Ground state of 20 particles with the Coulomb repulsion 1/r on an open cylinder

20 identical classical particles lie on the cylinder ρ = 1, 0 ≤ z ≤ 2 (ρ is the distance from the z axis). Each of the 190 pairs adds v = 1/r, with r the straight-line distance. Enclose the lowest energy E₀ over all configurations.

Bounds, including the cost of any other n, are rounded outwards (lower ones down, upper ones up). Gaps come from the printed bounds, and shares of the gap are rounded so that they add up.

The tangent in r² at r = 2.05 gives v ≥ 0.7317 − 0.058038r² (rounded outwards). All points lie in a ball of squared radius 2, so Σ_pairs r² ≤ 800, and E₀ ≥ 92.5. A regular 20-gon at ρ = 1 has the distances 0.313, 0.618, 0.908, 1.176, 1.414, 1.618, 1.782, 1.902, 1.975, 2. Unrounded, they give v = 3.196, 1.618, 1.101, 0.8507, 0.7071, 0.6180, 0.5612, 0.5257, 0.5062, 0.5000, so E₀ ≤ 198.7.

The best of 600 numerical descents (point group D4h), with its particles grouped by place on the meridian, and with distances and energies from the unrounded positions:
particles | ρ | z | azimuths φ (°) | nearest r | Σv within
8 | 1 | 0 | 0 46 90 136 180 226 270 316 | 0.752 | 22.44243
4 | 1 | 1 | 23 113 203 293 | 1.076 | 3.82843
8 | 1 | 2 | 0 46 90 136 180 226 270 316 | 0.752 | 22.44243
Pairs between rows add 20.55359 (1 with 2), 26.70808 (1 with 3), 20.55359 (2 with 3). The total, verified and rounded up, gives E₀ ≤ 116.5286.

Let K(x, x′) = Σ_m K_m(s, s′) cos m(φ − φ′), s being the place on the meridian. If each K_m is a positive semidefinite form in a few functions of s, then Σ_ij K, with i = j included, is a sum of squares. Subtracting it and sharing the one-body terms among the pairs gives E₀ ≥ 190 min [v − 2K(x, x′) + W(x) + W(x′)] with W = −K(x, x)/19. With functions adapted to the trial configuration above, a semidefinite program picks K at sampled positions, and the minimum is then bounded rigorously on small cells that cover all positions. Its dual, the relaxed optimum, is a pair distribution that no configuration need have. The table gives its (uncertified) particle count and mean z in zones cut midway between the rows above. Gaps are relative to 20a|v′(a)| = 26.6, with a = 0.752 the median nearest distance.
functions for m = 0, 1, … | relaxed optimum | lower bound | gap | seconds
4 2 2 | 8.95 at ≈0, 2.19 at 1, 8.86 at 2 | 107.36 | 34% | 3.9
5 3 3 2 1 | 8.8 at ≈0, 2.42 at 1, 8.78 at 2 | 112.88 | 14% | 4.2
6 5 5 4 3 3 1 | 8.24 at ≈0, 3.52 at 1, 8.24 at 2 | 116.203 | 1.2% | 5.7
8 7 7 6 6 5 5 4 3 | 8 at ≈0, 4 at 1, 8 at 2 | 116.5207 | 0.030% | 5.3
10 9 9 9 9 8 8 7 7 6 5 3 1 | 8 at ≈0, 4 at 1, 8 at 2 | 116.5217 | 0.026% | 6.4

A harmonic costs nothing on a thin ring where its own sum vanishes. On the trial's first row of 8, the unrounded angles give Σ_ij cos m(φ − φ′) = 0, 0, 0, 0.05, 0, 0, 0, 63.79, 0, 0, 0, 0.47 for m = 1 to 12. Of the best kernel's gap of 0.0069 (with shares from unrounded values), 8% is the trial's Σ_ij K, led by m = 4 (8%). Passing from sampled positions to whole cells loses 68%, and the rest is pairs above the minimum.

The number n of particles with 0.5 < z < 1.5 is 4 in the trial and 4 in the best kernel's relaxed optimum. Once n is fixed, pairs with two, one or no particles there can have separate minima. For n = 4 a new kernel gives 6 × 0.5932019 + 64 × 0.6172354 + 120 × 0.6121782 ≥ 116.5236. One more kernel is made for n = 0 to 3 together and one for n = 5 to 20 together (27 s in all), and each n takes the best bound from any kernel, the earlier ones included:
n | E, at least
0 to 1 | 117.3428
2 | 117.0613
3 | 116.7051
4 | 116.5236
5 | 116.8420
6 | 117.3628
7 to 20 | 117.9046
Every ground state thus has n = 4, and any other n costs at least 0.17 more. In all, 116.5236 ≤ E₀ ≤ 116.5286, a gap of 0.019% against the tangent's 90%.